Weighted cluster bounds for the extended Hubbard model on the square lattice at n = 1

Spin-½ electrons move on an infinite two-dimensional lattice. The bond vectors, in the lattice basis, are (1,0), (0,1). Each site has four bonds.

  H = Σ_bonds [−t T_ij + V q_i q_j] + Σ_sites (U/2) q_i²,

with T_ij = Σ_σ (c†_iσ c_jσ + h.c.) and q_i = n_i − 1. Here t = 1, V = −0.5 and U = 1. There is n = 1 electron per site, and e is the ground-state energy per site. How well do clusters of 2 to 8 sites bound e from below?

Bounds are rounded outwards (lower ones down, upper ones up), and levels are rounded down unless marked “about”. Unless stated otherwise, gaps and percentages come from the printed numbers.

Single bonds. Sharing each site's terms equally among its bonds writes H as a sum of two-site operators h.
  2 per cell: h = −T_12 − 0.5 q_1 q_2 + 0.125(q_1² + q_2²). Its covalent and even ionic singlets form [[0, −2], [−2, 0.75]]. With N = 0 to 4 electrons the lowest levels are −0.25, −0.875, 0.375 − 0.125√265 ≥ −1.6599, −0.875 and −0.25.
The minima add, so e ≥ 2 × (−1.6599) = −3.3198.

Upper bounds come from trial states. Uncorrelated sites, filled at random so as to minimize just the on-site terms, have energy 0. A Hartree–Fock state in a doubled cell (local spins up to 0.06, hardly any net spin) gives e ≤ −1.2898. Separate strips holding 7/8 of the bonds, in matrix-product states of bond dimension 50, give e ≤ −1.1436. A gap is the distance from a lower bound to −1.2898, relative to the energy 1.2898 gained over the uncorrelated sites.

Anderson's clusters. Averaging a ground state over the lattice's symmetries keeps its energy and gives equivalent terms equal means. So if a cluster operator h has the same total coefficient, for each type of term, as one cell of H, then e = ⟨h⟩, which is at least the lowest level λ of h over all sectors of particle number and Sᶻ. Particle–hole symmetry makes a chemical potential unnecessary. A cluster's means refer to the lowest state of h, or to a mixture if there are several. The table gives the lower bound on e when each total is shared equally, and when the shares are optimized. Sites are named by position, so 10 is the site at (1,0).
row | sites | shape | bonds | largest sector | equal weights | optimized | gap | seconds
(a) | 00 01 10 | path | 2 | 9 | −2.3993 | −2.3824 | 85% | <0.1
(b) | 00 01 10 11 | 4-ring | 4 | 36 | −1.8245 | −1.8245 | 41% | <0.1
(c) | 00 01 02 11 | star | 3 | 36 | −1.9932 | −1.9577 | 52% | <0.1
(d) | 00 01 02 10 11 | 4-ring, one dangling site | 5 | 100 | −1.8765 | −1.7325 | 34% | 0.2
(e) | 01 10 11 12 21 | star | 4 | 100 | −1.7491 | −1.7026 | 32% | 0.1
(f) | 00 01 02 10 11 12 | two 4-rings | 7 | 400 | −1.8189 | −1.7003 | 32% | 0.3
(g) | 01 02 10 11 12 21 | 4-ring, two dangling sites | 6 | 400 | −1.7788 | −1.6785 | 30% | 0.5
(h) | 00 01 02 10 11 12 21 | two 4-rings, one dangling site | 8 | 1225 | −1.7993 | −1.6687 | 29% | 2
(i) | 00 01 02 10 11 12 20 21 | three 4-rings | 10 | 4900 | −1.7031 | −1.5869 | 23% | 10
(j) | 01 02 10 11 12 13 21 22 | two 4-rings, two dangling sites | 9 | 4900 | −1.8444 | −1.6670 | 29% | 4
With equal weights (d), (f), (g), (h) and (j) each lose to some smaller cluster. Optimized, (e) with 5 sites beats every equal-weight row. At equal size, optimized (e) beats (d) and (g) beats (f) despite having fewer bonds.

Number the sites as listed, from 1. Row (a) has bonds 12 13. Its optimized weights round to
  h = −2(T_12 + T_13)/2 + 0.36 q_1² + 0.14(q_2² + q_3²)/2 − (q_1 q_2 + q_1 q_3)/2.
With 0, 1, 2, … electrons the lowest levels are about −0.50, −1.38, −2.383, −2.382, −2.383, −1.38, −0.50. The proved minimum gives e ≥ −2.3830. A separate certificate, not shown, has less rounded coefficients, and its own minimum over all particle numbers gives −2.3824.

Row (f) has bonds 12 14 23 25 36 45 56. Its optimized weights round to
  h = −1.06(T_12 + T_23 + T_45 + T_56)/4 − 0.44(T_14 + T_36)/2 − 0.5 T_25 + 0.21(q_1² + q_3² + q_4² + q_6²)/4 + 0.29(q_2² + q_5²)/2 − 0.61(q_1 q_2 + q_2 q_3 + q_4 q_5 + q_5 q_6)/4 − 0.16(q_1 q_4 + q_3 q_6)/2 − 0.23 q_2 q_5.
The levels are about −0.50, −0.95, −1.44, −1.57, −1.701, −1.678, −1.700, −1.678, −1.701, −1.57, −1.44, −0.95, −0.50. The proved minimum gives e ≥ −1.7011. A separate certificate with less rounded coefficients gives −1.7003.

Row (g) has bonds 12 14 25 34 45 46. Its optimized weights round to
  h = −0.25(T_12 + T_25)/2 − 0.98(T_14 + T_45)/2 − 0.77(T_34 + T_46)/2 + 0.14(q_1² + q_5²)/2 + 0.03 q_2² + 0.04(q_3² + q_6²)/2 + 0.29 q_4² − 0.14(q_1 q_2 + q_2 q_5)/2 − 0.43(q_1 q_4 + q_4 q_5)/2 − 0.43(q_3 q_4 + q_4 q_6)/2.
The levels are about −0.50, −1.03, −1.58, −1.63, −1.679, −1.679, −1.678, −1.679, −1.679, −1.63, −1.58, −1.03, −0.50. The proved minimum gives e ≥ −1.6788. A separate certificate with less rounded coefficients gives −1.6785.

Row (j) has bonds 12 14 25 34 45 47 56 58 78. In its certificate, h is the sum over rows of the coefficient times the average of the operators.
operators | equal share | mean at equal shares (uncertified) | optimized coefficient, rounded
T_ij, total −2:
  T_12, T_78 | 2/9 | 1.51 | −0.14
  T_14, T_25, T_47, T_58 | 4/9 | 0.83 | −1
  T_34, T_56 | 2/9 | 1.51 | −0.36
  T_45 | 1/9 | 0.43 | −0.5
q_i², total 0.5:
  q_1², q_2², q_7², q_8² | 1/2 | 0.42 | 0.15
  q_3², q_6² | 1/4 | 0.40 | 0.03
  q_4², q_5² | 1/4 | 0.44 | 0.32
q_i q_j, total −1:
  q_1 q_2, q_7 q_8 | 2/9 | −0.22 | −0.03
  q_1 q_4, q_2 q_5, q_4 q_7, q_5 q_8 | 4/9 | −0.05 | −0.49
  q_3 q_4, q_5 q_6 | 2/9 | −0.23 | −0.23
  q_4 q_5 | 1/9 | −0.01 | −0.25
The levels are about −0.50, −0.90, −1.33, −1.41, −1.51, −1.58, −1.635, −1.651, −1.667, −1.651, −1.635, −1.58, −1.51, −1.41, −1.33, −0.90, −0.50. The proved minimum gives e ≥ −1.6670. Equal weights let ⟨T_34⟩ exceed ⟨T_45⟩ by 1.08, and the optimum brings both to about 0.98.

Reweighting (j) gains 0.1774, or 32% of its gap at equal weights. By the unrounded bounds of separate runs, reweighting only T_ij gives 92% of that gain, only q_i q_j gives 35% and only q_i² gives 1%. Reweighting all but T_ij gives 37%, all but q_i q_j gives 97% and all but q_i² gives 94%.

The gap 0.3772 of (j) splits among the terms of H by the difference of their uncertified means:
term | coefficient per site | mean in the bound | in the best trial state | part of the gap
T_ij | −2 | 0.983 | 0.809 | 0.348
q_i² | 0.5 | 0.438 | 0.492 | 0.027
q_i q_j | −1 | −0.080 | −0.082 | 0.002

Result: −1.5869 ≤ e ≤ −1.2898, a gap of 23%. The lower bound comes from row (i), by a separate certificate that is not shown.